A sum of squares for the Ising model in a tilted field on a triangle

Each site has a spin ½ with Pauli matrices X, Y, Z, and a string is a product of these. Enclose the lowest eigenvalue E₀ of
  (a) H = −3Z₁Z₂ − 3Z₁Z₃ − 3Z₂Z₃ − 2X₁ − 2X₂ − 2X₃ − Z₁ − Z₂ − Z₃
  (b) H = −Z₁Z₂ − Z₁Z₃ − Z₂Z₃ − 4X₁ − 4X₂ − 4X₃ − 2Z₁ − 2Z₂ − 2Z₃
  (c) H = Z₁Z₂ + Z₁Z₃ + Z₂Z₃ − 5X₁ − 5X₂ − 5X₃ − Z₁ − Z₂ − Z₃

Bounds are rounded outwards (lower ones down, upper ones up). Percentages come from the rounded numbers as printed.

(a) Giving each term its own lowest eigenvalue, E₀ ≥ −18. The aim is to write the energy as a constant plus squares A†A, whose means cannot be negative. H is unchanged by the site permutations (1 2 3) and (1 2). Average the ground state over the group that these generate, and write ≃ between operators that then have equal means. Then H ≃ −9Z₁Z₂ − 6X₁ − 3Z₁. In A†A, two strings with real coefficients leave a cross term only if they commute, and a relative factor i reverses that. Take
  A₁ = 2 + X₁ + 4Z₁ − 6Z₂ + 3iY₂ − iY₂Z₃
    A₁†A₁ = 67 + 4X₁ + 16Z₁ − 24Z₂ − 12X₁Z₂ − 48Z₁Z₂ − 36X₂ + 12X₂Z₃ − 6Z₃ ≃ 67 − 32X₁ − 14Z₁ − 48Z₁Z₂
Let W = 3A₁†A₁, and compare it with the energy term by term:
operator | coefficient in W | in 16H
Z₁Z₂ | 3·(−48) = −144 | −144
X₁ | 3·(−32) = −96 | −96
Z₁ | 3·(−14) = −42 | −48
1 | 3·67 = 201 | 0
So 16H ≃ W − 201 − 6Z₁. As ⟨W⟩ ≥ 0 and no string's mean exceeds 1 in size, E₀ ≥ (−201 − 6)/16 = −207/16 = −12.9375.

For an upper bound, take these blocks side by side (unnormalized, with Z = 1 on ↑):
  7|↑↑⟩ + |↑↓⟩ + |↓↑⟩ on sites 1 and 3, with ⟨X₁⟩ = ⟨X₃⟩ = 14/51, ⟨Z₁⟩ = ⟨Z₃⟩ = 49/51, ⟨Z₁Z₃⟩ = 47/51
  6|↑⟩ + |↓⟩ on site 2, with ⟨X₂⟩ = 12/37, ⟨Z₂⟩ = 35/37
A term's mean is the product of its parts' means in the blocks. This gives ⟨H⟩ = −3·(49/51)·(35/37) − 3·(47/51) − 3·(35/37)·(49/51) − 2·(14/51) − 2·(12/37) − 2·(14/51) − 49/51 − 35/37 − 49/51 ≤ −12.8320.

Hence −12.9375 ≤ E₀ ≤ −12.8320, a gap of 0.82% of the trial energy's depth below the spectrum's mean (at 0). Numerically (uncertified) E₀ ≈ −12.8689, so the lower bound has 65% of the slack.

(b) Term by term, E₀ ≥ −21. Average as before. Then H ≃ −3Z₁Z₂ − 12X₁ − 6Z₁. Take
  A₁ = 5 + 2Z₁ − 10Z₂ + 8iY₂
    A₁†A₁ = 193 + 20Z₁ − 100Z₂ − 40Z₁Z₂ − 160X₂ ≃ 193 − 80Z₁ − 40Z₁Z₂ − 160X₁
Let W = 3A₁†A₁:
operator | in W | in 40H
Z₁Z₂ | 3·(−40) = −120 | −120
X₁ | 3·(−160) = −480 | −480
Z₁ | 3·(−80) = −240 | −240
1 | 3·193 = 579 | 0
So 40H ≃ W − 579. As ⟨W⟩ ≥ 0, E₀ ≥ −14.475.

For an upper bound, take these blocks side by side:
  2|↑⟩ + |↓⟩ on site 1, with ⟨X₁⟩ = 4/5, ⟨Z₁⟩ = 3/5
  2|↑⟩ + |↓⟩ on site 2, with ⟨X₂⟩ = 4/5, ⟨Z₂⟩ = 3/5
  2|↑⟩ + |↓⟩ on site 3, with ⟨X₃⟩ = 4/5, ⟨Z₃⟩ = 3/5
This gives ⟨H⟩ = −(3/5)·(3/5) − (3/5)·(3/5) − (3/5)·(3/5) − 4·(4/5) − 4·(4/5) − 4·(4/5) − 2·(3/5) − 2·(3/5) − 2·(3/5) = −14.28.

Hence −14.475 ≤ E₀ ≤ −14.28, a gap of 1.4% of the trial energy's depth below the spectrum's mean (at 0). Numerically E₀ ≈ −14.3535, so the lower bound has 62% of the slack.

(c) Term by term, E₀ ≥ −21. Average as before. Then H ≃ 3Z₁Z₂ − 15X₁ − 3Z₁. Take
  A₁ = 2 + 2Z₁Z₂ + 8Z₂Z₃ − 3Z₂ − 8iZ₂Y₃
    A₁†A₁ = 145 + 8Z₁Z₂ + 32Z₂Z₃ − 12Z₂ + 32Z₁Z₃ − 12Z₁ − 48Z₃ − 128X₃ ≃ 145 + 72Z₁Z₂ − 72Z₁ − 128X₁
Let W = A₁†A₁:
operator | in W | in 24H
Z₁Z₂ | 72 | 72
X₁ | −128 | −360
Z₁ | −72 | −72
1 | 145 | 0
So 24H ≃ W − 145 − 232X₁. Thus E₀ ≥ (−145 − 232)/24 = −377/24 ≥ −15.7084.

For an upper bound, take the state:
  5|↑↑↑⟩ + 5|↑↑↓⟩ + 5|↑↓↑⟩ + 4|↑↓↓⟩ + 5|↓↑↑⟩ + 4|↓↑↓⟩ + 4|↓↓↑⟩ + 3|↓↓↓⟩ on sites 1, 2 and 3, with ⟨X₁⟩ = ⟨X₂⟩ = ⟨X₃⟩ = 154/157, ⟨Z₁⟩ = ⟨Z₂⟩ = ⟨Z₃⟩ = 25/157, ⟨Z₁Z₂⟩ = ⟨Z₁Z₃⟩ = ⟨Z₂Z₃⟩ = −7/157
This gives ⟨H⟩ = −7/157 − 7/157 − 7/157 − 5·(154/157) − 5·(154/157) − 5·(154/157) − 25/157 − 25/157 − 25/157 = −2406/157 ≤ −15.3248.

Hence −15.7084 ≤ E₀ ≤ −15.3248, a gap of 2.5% of the trial energy's depth below the spectrum's mean (at 0). Numerically E₀ ≈ −15.3426, so the lower bound has 95% of the slack.